A sum of squares for the XY model on an infinite stub chain

Each site has a spin ½ with Pauli matrices X, Y, Z, and a string is a product of these. H is the sum of h over all shifts of the site numbers by multiples of 3. Enclose the ground-state energy per cell, e₀, for
  h = −X₁X₂ − X₁X₃ − X₃X₄ − Y₁Y₂ − 2Y₁Y₃ − 2Y₃Y₄

Bounds are rounded outwards (lower ones down, upper ones up). Unless stated otherwise, percentages come from the rounded numbers as printed.

Giving each term its own lowest eigenvalue, e₀ ≥ −8. The aim is to write the energy as a constant plus squares A†A, whose means cannot be negative. H is unchanged by shifts. Average the ground state over them, and write ≃ between operators that then have equal means. In A†A, two strings with real coefficients leave a cross term only if they commute, and a relative factor i reverses that. Take
  A₁ = 2 − 5X₃X₄ + iZ₁X₂Y₃ + 4iX₃Z₄Y₅
    A₁†A₁ = 46 − 20X₃X₄ + 10Z₁X₂Z₃X₄ − 40Y₄Y₅ ≃ 46 − 20X₃X₄ + 10Z₁X₂Z₃X₄ − 40Y₁Y₂
  A₂ = 2 − 2Y₃Y₄ − iX₁Z₃Y₄
    A₂†A₂ = 9 − 8Y₃Y₄ − 4X₁X₃
  A₃ = 4Y₁ − 4Y₃ + 2iZ₁X₂ − iZ₃X₄
    A₃†A₃ = 37 − 32Y₁Y₃ − 16X₁X₂ − 8X₃X₄ − 4Z₁X₂Z₃X₄
Let W = 2A₁†A₁ + 20A₂†A₂ + 5A₃†A₃, and compare it with the energy term by term:
operator | coefficient in W | in 80h
X₁X₂ | 5·(−16) = −80 | −80
X₁X₃ | 20·(−4) = −80 | −80
X₃X₄ | 2·(−20) + 5·(−8) = −80 | −80
Y₁Y₂ | 2·(−40) = −80 | −80
Y₁Y₃ | 5·(−32) = −160 | −160
Y₃Y₄ | 20·(−8) = −160 | −160
Z₁X₂Z₃X₄ | 2·10 + 5·(−4) = 0 | 0
1 | 2·46 + 20·9 + 5·37 = 457 | 0
So 80h ≃ W − 457. As ⟨W⟩ ≥ 0, e₀ ≥ −5.7125.

For an upper bound, start from the uniform mixture with Y₁Y₂ = Y₁Y₃ = Y₃Y₄ = 1, repeated every three sites. With c = cos θ and s = sin θ, U = exp(iθG/2) has U†PU = cP + i·sPG if P anticommutes with G. Apply U, with all its repeats, in turn for
  G = Y₃Z₄X₅, c₁ = 24/25, s₁ = 7/25
  G = X₃Z₄Y₅, c₂ = 40/41, s₂ = 9/41
  G = Z₁Y₂X₃, c₃ = 40/41, s₃ = 9/41
Only products of the fixed strings have nonzero means in the starting state, so ⟨X₁X₂⟩ = s₁ = 7/25, ⟨X₁X₃⟩ = c₂s₃ = 360/1681, ⟨X₃X₄⟩ = s₂c₃ = 360/1681, ⟨Y₁Y₂⟩ = c₂c₃ = 1600/1681, ⟨Y₁Y₃⟩ = c₁c₂² = 1536/1681, ⟨Y₃Y₄⟩ = c₁c₃² = 1536/1681. This gives ⟨h⟩ = −7/25 − 360/1681 − 360/1681 − 1600/1681 − 2·(1536/1681) − 2·(1536/1681) ≤ −5.3150.

Hence −5.7125 ≤ e₀ ≤ −5.3150, a gap of 7.5% of the trial energy's depth below the spectrum's mean (at 0). A ring of 12 sites gives −5.335 (uncertified). Of the unrounded lower bound's slack in that ring, in shares rounded to add up, the squares in turn hold 22%, 51%, 27%.